The minimal polynomial of five Pauli strings on two qubits

Each site has a spin ½ with Pauli matrices X, Y, Z, and a string is a product of these. Without writing a matrix, find the lowest eigenvalue E₀ of
  (a) H = −Y₁ + 2Z₁X₂ − 2X₁Z₂ − 3Z₁Z₂ + 2Z₁Y₂
  (b) H = −3Y₁ − 2Z₁X₂ − 3X₁Z₂ − 3Z₁Z₂ + 3Z₁Y₂
  (c) H = −Y₁ + Z₁X₂ − X₁Z₂ + Z₁Z₂ − Z₁Y₂
  (d) H = −2Y₁ − 2Z₁X₂ − X₁Z₂ + Z₁Z₂ + 2Z₁Y₂

Bounds are rounded outwards (lower ones down, upper ones up). Percentages come from the rounded numbers as printed, and are rounded up.

(a) In H², only commuting pairs leave cross terms:
  2(2Z₁X₂)(−2X₁Z₂) = −8Y₁Y₂
  2(−2X₁Z₂)(2Z₁Y₂) = 8Y₁X₂
Multiplying on,
  H² = 22 − 8Y₁Y₂ + 8Y₁X₂
  H³ = −22Y₁ + 60Z₁X₂ − 76X₁Z₂ − 66Z₁Z₂ + 60Z₁Y₂ + 8Y₂ − 24X₁X₂ − 8X₂ − 24X₁Y₂
  H⁴ = 612 − 352Y₁Y₂ + 352Y₁X₂

Try H⁴ = a + bH + cH² + dH³. Four of the coefficients require
  Y₁Y₂: −8c = −352
  Y₂: 8d = 0
  constant: a + 22c = 612
  Y₁: −b − 22d = 0
The only solution is a = −356, b = 0, c = 44, d = 0, and it fits every string. No lower degree works, so the eigenvalues are exactly the roots of x⁴ − 44x² + 356. The largest x² is 22 + 8√2 ≈ 33.3137, so E₀ = −√(22 + 8√2).

For comparison, take the state (unnormalized, with Z = 1 on ↑):
  7|↑↑⟩ + (−2 − 3i)|↑↓⟩ + (4 + i)|↓↑⟩ + (5 + 5i)|↓↓⟩ on sites 1 and 2, with ⟨Y₁⟩ = 8/43, ⟨X₁Z₂⟩ = 106/129, ⟨Z₁X₂⟩ = −26/43, ⟨Z₁Y₂⟩ = −24/43, ⟨Z₁Z₂⟩ = 23/43
This gives ⟨H⟩ = −8/43 + 2·(−26/43) − 2·(106/129) − 3·(23/43) + 2·(−24/43) = −743/129 ≤ −5.7596. So −5.7719 ≤ E₀ ≤ −5.7718, and that state misses at most 0.22% of E₀.

(b) The cross terms are
  2(−2Z₁X₂)(−3X₁Z₂) = 12Y₁Y₂
  2(−3X₁Z₂)(3Z₁Y₂) = 18Y₁X₂
Multiplying on,
  H² = 40 + 12Y₁Y₂ + 18Y₁X₂
  H³ = −120Y₁ − 116Z₁X₂ − 198X₁Z₂ − 120Z₁Z₂ + 174Z₁Y₂ − 36Y₂ + 36X₁X₂ − 54X₂ − 54X₁Y₂
  H⁴ = 2068 + 960Y₁Y₂ + 1440Y₁X₂

Try H⁴ = a + bH + cH² + dH³. Four of the coefficients require
  Y₁Y₂: 12c = 960
  Y₂: −36d = 0
  constant: a + 40c = 2068
  Y₁: −3b − 120d = 0
The only solution is a = −1132, b = 0, c = 80, d = 0, which fits every string and gives x⁴ − 80x² + 1132. The largest x² is 40 + 6√13 ≈ 61.6333, so E₀ = −√(40 + 6√13).

For comparison, take the state:
  7|↑↑⟩ + (4 − 2i)|↑↓⟩ + (4 + 2i)|↓↑⟩ + (−4 + 6i)|↓↓⟩ on sites 1 and 2, with ⟨Y₁⟩ = 20/47, ⟨X₁Z₂⟩ = 112/141, ⟨Z₁X₂⟩ = 64/141, ⟨Z₁Y₂⟩ = −92/141, ⟨Z₁Z₂⟩ = 61/141
This gives ⟨H⟩ = −3·(20/47) − 2·(64/141) − 3·(112/141) − 3·(61/141) + 3·(−92/141) = −1103/141 ≤ −7.8226. So −7.8507 ≤ E₀ ≤ −7.8506, and that state misses at most 0.36% of E₀.

(c) The cross terms are
  2(Z₁X₂)(−X₁Z₂) = −2Y₁Y₂
  2(−X₁Z₂)(−Z₁Y₂) = −2Y₁X₂
Multiplying on,
  H² = 5 − 2Y₁Y₂ − 2Y₁X₂
  H³ = −5Y₁ + 7Z₁X₂ − 9X₁Z₂ + 5Z₁Z₂ − 7Z₁Y₂ + 2Y₂ + 2X₁X₂ + 2X₂ − 2X₁Y₂
  H⁴ = 33 − 20Y₁Y₂ − 20Y₁X₂

Try H⁴ = a + bH + cH² + dH³. Four of the coefficients require
  Y₁Y₂: −2c = −20
  Y₂: 2d = 0
  constant: a + 5c = 33
  Y₁: −b − 5d = 0
The only solution is a = −17, b = 0, c = 10, d = 0, which fits every string and gives x⁴ − 10x² + 17. The largest x² is 5 + 2√2 ≈ 7.8284, so E₀ = −√(5 + 2√2).

For comparison, start from the state with X₁Z₂ = Z₁Y₂ = 1. With c = cos θ and s = sin θ, U = exp(iθG/2) has U†PU = cP + i·sPG if P anticommutes with G. Apply U in turn for
  G = Z₂, c₁ = 21/29, s₁ = −20/29
  G = Y₁, c₂ = 12/13, s₂ = −5/13
  G = Z₁Z₂, c₃ = 12/13, s₃ = −5/13
Only products of the fixed strings have nonzero means in the starting state, so ⟨Y₁⟩ = −c₂s₃ = 60/169, ⟨Z₁X₂⟩ = s₁c₂c₃ = −2880/4901, ⟨X₁Z₂⟩ = c₂c₃ = 144/169, ⟨Z₁Z₂⟩ = s₂ = −5/13, ⟨Z₁Y₂⟩ = c₁c₂c₃ = 3024/4901. This gives ⟨H⟩ = −60/169 − 2880/4901 − 144/169 − 5/13 − 3024/4901 ≤ −2.7963. So −2.798 ≤ E₀ ≤ −2.7979, and that state misses at most 0.061% of E₀.

(d) The cross terms are
  2(−2Z₁X₂)(−X₁Z₂) = 4Y₁Y₂
  2(−X₁Z₂)(2Z₁Y₂) = 4Y₁X₂
Multiplying on,
  H² = 14 + 4Y₁Y₂ + 4Y₁X₂
  H³ = −28Y₁ − 32Z₁X₂ − 30X₁Z₂ + 14Z₁Z₂ + 32Z₁Y₂ − 8Y₂ − 4X₁X₂ − 8X₂ + 4X₁Y₂
  H⁴ = 228 + 112Y₁Y₂ + 112Y₁X₂

Try H⁴ = a + bH + cH² + dH³. Four of the coefficients require
  Y₁Y₂: 4c = 112
  Y₂: −8d = 0
  constant: a + 14c = 228
  Y₁: −2b − 28d = 0
The only solution is a = −164, b = 0, c = 28, d = 0, which fits every string and gives x⁴ − 28x² + 164. The largest x² is 14 + 4√2 ≈ 19.6569, so E₀ = −√(14 + 4√2).

For comparison, take the state:
  (4 + i)|↑↑⟩ + 5|↑↓⟩ + (4 + 4i)|↓↑⟩ + (−4 + 2i)|↓↓⟩ on sites 1 and 2, with ⟨Y₁⟩ = 22/47, ⟨X₁Z₂⟩ = 40/47, ⟨Z₁X₂⟩ = 28/47, ⟨Z₁Y₂⟩ = −29/47, ⟨Z₁Z₂⟩ = −10/47
This gives ⟨H⟩ = −2·(22/47) − 2·(28/47) − 40/47 − 10/47 + 2·(−29/47) = −208/47 ≤ −4.4255. So −4.4337 ≤ E₀ ≤ −4.4336, and that state misses at most 0.19% of E₀.